Barta's bound for the Heisenberg model on a 19-site fragment of the simple cubic lattice

For 19 spins 1/2, H = Σ Sᵢ·Sⱼ over 33 bonds: 1–2, 1–3, 1–8, 2–4, 2–9, 3–4, 3–11, 4–12, 5–6, 5–8, 5–13, 6–9, 6–14, 7–8, 7–10, 7–15, 8–9, 8–11, 8–16, 9–12, 9–17, 10–11, 10–18, 11–12, 11–19, 13–14, 13–16, 14–17, 15–16, 15–18, 16–17, 16–19, 18–19. Bound the lowest energy E with total Sᶻ = 1/2, and the step from E to the lowest energy with Sᶻ = 3/2.

Bounds are rounded outwards (lower ones down, upper ones up) unless marked “about”. Errors and the step's range come from the printed bounds.

Rotating the sublattice {1,4,5,7,9,11,14,16,18} by π about z (Marshall) makes every exchange element −1/2, so E ≥ min Hψ/ψ for any ψ > 0 on the 92,378 configurations with 9 spins down. By Lieb–Mattis the ground state has spin (10 − 9)/2 = 1/2, so E is its energy. If a counts antiparallel bonds, ψ = 1 has Hψ/ψ = 8.25 − a. As a is at most 33 and averages 33×2×9×10/(19×18) = 330/19, −24.75 ≤ E ≤ −9.118.

Take ψ = tᵃ with t = 1.23. Exchanging an antiparallel bond's spins adds −½t^(the change in a) to the diagonal energy. The worst configuration at 13 of the 25 values of a:
a | configurations | down spins of the worst | Hψ/ψ
33 | 1 | {1,4,5,7,9,11,14,16,18} | −8.25 − ½(15t⁻⁴ + 12t⁻⁶ + 3t⁻⁷ + 3t⁻⁹) ≥ −13.845
29 | 18 | {1,4,5,9,10,11,14,15,16} | −6.25 − ½(4 + 2t⁻² + 14t⁻⁴ + 4t⁻⁵ + 4t⁻⁶ + t⁻⁷) ≥ −13.375
27 | 70 | {2,3,5,7,9,12,14,16,18} | −5.25 − ½(t² + 2 + t⁻¹ + 8t⁻² + 2t⁻³ + 9t⁻⁴ + t⁻⁵ + 3t⁻⁶) ≥ −13.172
25 | 399 | {1,4,6,9,10,11,13,15,16} | −4.25 − ½(10 + t⁻¹ + 2t⁻² + 3t⁻³ + 9t⁻⁴) ≥ −13.090
23 | 1419 | {2,3,6,10,11,12,13,15,17} | −3.25 − ½(t⁷ + t⁴ + 3 + 11t⁻² + 7t⁻⁴) ≥ −13.189
21 | 5256 | {2,3,6,9,10,12,13,15,16} | −2.25 − ½(t⁵ + t³ + 2t² + 9 + 7t⁻² + t⁻⁴) ≥ −13.133
19 | 11,463 | {3,6,9…13,15,17} | −1.25 − ½(2t⁵ + 2t⁴ + 2t² + 5 + 7t⁻² + t⁻⁴) ≥ −12.899
17 | 14,628 | {3,6,9…13,17,18} | −0.25 − ½(2t⁵ + 2t⁴ + 5t² + 4 + 3t⁻² + t⁻⁴) ≥ −12.347
15 | 10,536 | {3,6,9,10,11,12,14,15,17} | 0.75 − ½(2t⁵ + 5t⁴ + 2t² + 4 + 2t⁻²) ≥ −11.962
13 | 3999 | {3,6,9,10,11,12,14,17,18} | 1.75 − ½(t⁶ + 2t⁵ + 4t⁴ + 4t² + 2) ≥ −11.401
11 | 720 | {2,4,6,9,10,12,14,17,18} | 2.75 − ½(t⁹ + t⁶ + 5t⁴ + 4t²) ≥ −10.952
9 | 105 | {2,3,4,6,9,11,12,14,17} | 3.75 − ½(t⁷ + t⁶ + 2t⁴ + t³ + 4t²) ≥ −6.357
7 | 6 | {1,2,3,4,6,9,12,14,17} | 4.75 − ½(t⁷ + t⁶ + t⁵ + 4t⁴) ≥ −5.097
The other values of a give at least −13.680, so E ≥ −13.845.

For comparison, H is the sum of the stars of 3 and 5 bonds around {1,4,5,7,9,11,14,16,18}, with the minima −(3 + 2)/4 and −(5 + 2)/4, so E ≥ −6×1.25 − 3×1.75 = −12.75.

The eigenvector certifies −11.81845 ≤ E ≤ −11.81844. Barta's and Rayleigh's bounds, each optimized, with parameters counted after symmetry and errors relative to that upper end:
  tᵃ (1 parameter, 0.2 s): −13.734 (16%) and −11.324 (4.2%)
  a factor per bond and site (12 parameters, 0.4 s): −12.797 (8.3%) and −11.486 (2.8%)
  + pairs at distance 2 (25 parameters, 0.7 s): −12.645 (7.0%) and −11.650 (1.4%)
  + all pairs (36 parameters, 2 s): −12.489 (5.7%) and −11.709 (0.93%)
Rayleigh's best t is about 1.325, and at its unrounded value Barta's bound is about −17.6.

With 8 spins down, such functions give [−11.863, −11.076]. So by them alone the step lies between −11.863 + 11.709 = −0.154 and −11.076 + 12.489 = 1.413, which doesn't even show its sign. That sector's eigenvector certifies [−11.13244, −11.13243], and the two eigenvectors narrow the difference to [0.686, 0.68602].